Ising model on the ABC-stacked triangular lattice, with J₁, J₂, W and h

The infinite ABC-stacked triangular lattice consists of the integer points (x, y, z) with x − y ≡ z mod 3, with metric R² = x² + xy + y² + 4z². Each site has a spin σ = ±1, and H = Σ J σᵢσⱼ + Σ W σᵢσⱼσₖ − Σ h σᵢ, counting each pair once, with couplings labelled by symmetry class. W acts on every image of the triangle (0,0,0), (1,1,0), (1,0,1) (6 per site).

class | R² | example | pairs per site
1 | 3 | (0,0,0) to (1,1,0) | 3
2 | 5 | (0,0,0) to (1,0,1) | 3

Bound the ground-state energy per site, E₀, for (J₁, J₂, W, h) = (4, 1, 1, 3), (3, 1, 1, 9) and (6, 5, 1, 16).

With spatial averages M = ⟨σ⟩, C = ⟨σᵢσⱼ⟩ and T = ⟨σᵢσⱼσₖ⟩, the energy per site is E = 3J₁C₁ + 3J₂C₂ + 6WT − hM. An inequality that holds in every state of a small cluster can be averaged over all the cluster's symmetry images. That makes it a linear constraint on these moments in any configuration, periodic or not. Below, a, b, c, … are the values on a cluster's sites, in order, and brackets give the classes of their pairs. Each step adds a constraint that the last optimum violates, and minimizes E again. The steps were picked from a wider search, with the final certificate known.

For (4, 1, 1, 3), E = −3M + 12C₁ + 3C₂ + 6T. Term by term, E ≥ −24 at the moments (M, C₁, C₂, T) = (1, −1, −1, −1).
On the pair a (0,0,0), b (1,1,0) [in class 1], L₁ = ⟨(1−a)(1−b)⟩ = 1 − 2M + C₁ ≥ 0. It was −2 at the last optimum; now linear programming gives E ≥ −21 at (0, −1, −1, −1).
On the equilateral triangle a (2,−1,0), b (0,0,0), c (1,1,0) [all pairs in class 1], ⟨(a+b+c)²⟩ = 3 + 6C₁ ≥ 1, as the sum is odd, so L₂ = 1 + 3C₁ ≥ 0. It was −2; now E ≥ −14 at (1/3, −1/3, −1, −1).
On (0,0,0), (1,1,0), (1,0,1) [ab in class 1; ac, bc in 2], (a+b+c)² ≥ 1 gives L₃ = 1 + C₁ + 2C₂ ≥ 0. It was −4/3; now E ≥ −12 at (1/3, −1/3, −1/3, −1).
On the tetrahedron a (2,−1,0), b (0,0,0), c (1,1,0), d (1,0,1) [ab, ac, bc in 1; ad, bd, cd in 2], ⟨(a+b+c+d−1)²⟩ = 5 − 8M + 6C₁ + 6C₂ ≥ 1, so L₄ = 2 − 4M + 3C₁ + 3C₂ ≥ 0. It was −4/3; now E ≥ −11 at (0, −1/3, −1/3, −1).
On (0,0,0), (1,1,0), (1,0,1) [ab in 1; ac, bc in 2; abc in T], L₅ = ⟨(1+a)(1+b)(1+c)⟩ = 1 + 3M + C₁ + 2C₂ + T ≥ 0. It was −1; now E ≥ −184/17 at (3/17, −1/3, −5/51, −1).
On the sites of L₅, L₆ = ⟨(1−a)(1−b)(1+c)⟩ = 1 − M + C₁ − 2C₂ + T ≥ 0. It was −16/51; now E ≥ −68/7 at (1/7, −1/3, −1/7, −17/21).
On the tetrahedron a (2,−1,0), b (0,0,0), c (1,1,0), d (1,0,1) [ab, ac, bc in class 1; abd, acd, bcd in T], ⟨(1−a)(1−b)(1−c)(1+d) + (1+a)(1+b)(1+c)(1+d)⟩ = 2 + 2M + 6C₁ + 6T, so L₇ = 1 + M + 3C₁ + 3T ≥ 0. It was −16/7; now E ≥ −16/3 at (1/3, −1/3, 1/9, −1/9).
The certificate is E + 16/3 = (5/6)L₂ + (7/6)L₄ + (1/4)L₆ + (23/12)L₇, in which no term is negative. From above, a search of periodic cells suggests σ = −1 only where y ≡ 0 mod 3 (3-site cell). Per cell 6 of 9 and 4 of 9 pairs are antiparallel, which matches the optimum, so E₀ = −16/3.
Relative to the ordering energy (a uniformly random configuration’s energy minus this one’s), 16/3, the gap went 350%, 294%, 163%, 125%, 106%, 103%, 82%, 0, and dropping one constraint reopens it to 31% (L₂), 25% (L₄) or 82% (L₇). Dropping just L₆ costs nothing. For general couplings the multipliers are (6J₁ − 2J₂ − 14W − h)/6 on L₂, (2J₂ + 2W + h)/6 on L₄, (2W + h − 4J₂)/4 on L₆ and (4J₂ + 22W − h)/12 on L₇. Varying h alone, the proof holds for 2 ≤ h ≤ 8. Below 2 the structure is beaten by σ = −1 only where y ≡ 0 mod 2 (2-site cell), with moments (0, −1/3, −1/3, 0). Above 8 it is beaten by σ = −1 only at (0,0,0), with periods (2,0,−1), (2,−2,1), (0,2,1) (4-site cell), with moments (1/2, 0, 0, −1/2).

For (3, 1, 1, 9), E = −9M + 9C₁ + 3C₂ + 6T. With L₁ to L₇, E ≥ −9 at (5/7, 3/7, −1/7, −1).
On (0,0,0), (1,0,1) [in class 2], L₈ = ⟨(1−a)(1−b)⟩ = 1 − 2M + C₂ ≥ 0. It was −4/7; now E ≥ −15/2 at (1/2, 0, 0, −1/2).
The certificate is E + 15/2 = L₄ + (21/16)L₆ + (25/16)L₇ + (21/8)L₈. Take σ = −1 only at (0,0,0), with periods (2,0,−1), (2,−2,1), (0,2,1) (4-site cell). Per cell 6 of 12 and 6 of 12 pairs are antiparallel, which matches the optimum, so E₀ = −15/2.
Relative to the ordering energy, 15/2, the gap went 20%, 0, and dropping one constraint reopens it to 2.2% (L₄), 36% (L₇) or 20% (L₈). Dropping just L₆ costs nothing. For general couplings the multipliers are J₁ − 2W on L₄, (6J₁ − 18J₂ − 6W + 3h)/16 on L₆, (6J₂ + 34W − 2J₁ − h)/16 on L₇ and (6J₂ + 42W + 3h − 18J₁)/8 on L₈. Varying h alone, the proof holds for 2 ≤ h ≤ 34. Below 2 the structure is beaten by σ = −1 only where y ≡ 0 mod 2 (2-site cell), with moments (0, −1/3, −1/3, 0).

For (6, 5, 1, 16), E = −16M + 18C₁ + 15C₂ + 6T. With L₁ to L₈, E ≥ −61/5 at (1/5, 1/5, −3/5, −3/5).
On a (0,0,0), b (1,1,0), c (1,0,1), d (−1,1,1), e (0,2,1), f (0,1,2), add these lines, whose means follow the arrows:
  3c → 3M
  ab → C₁
  ad + be + df + ef → 4C₂
  abc + acd + bce + cdf + cef → 5T
Over 2⁶ states the least sum is −3, so L₉ = 3 + 3M + C₁ + 4C₂ + 5T ≥ 0. It was −8/5; now E ≥ −35/3 at (1/3, 1/9, −1/3, −5/9).
The certificate is E + 35/3 = (40/9)L₄ + (13/9)L₇ + (1/3)L₈ + (1/3)L₉. Take σ = −1 only where 4x + 2y − z ≡ 0 mod 9 (3-site cell). Per cell 4 of 9 and 6 of 9 pairs are antiparallel, which matches the optimum, so E₀ = −35/3.
Relative to the ordering energy, 35/3, the gap went 4.6%, 0, and dropping one constraint reopens it to 46% (L₄), 18% (L₇), 1.6% (L₈) or 4.6% (L₉). As C₁ = 1/9 + (7/27)L₄ + (5/54)L₇ − (5/9)L₈ − (1/18)L₉, any configuration within ε of E₀ has 1/9 − (5/3)ε ≤ C₁ ≤ 1/9 + (5/78)ε.

The searches whose results were kept took 0.9 s.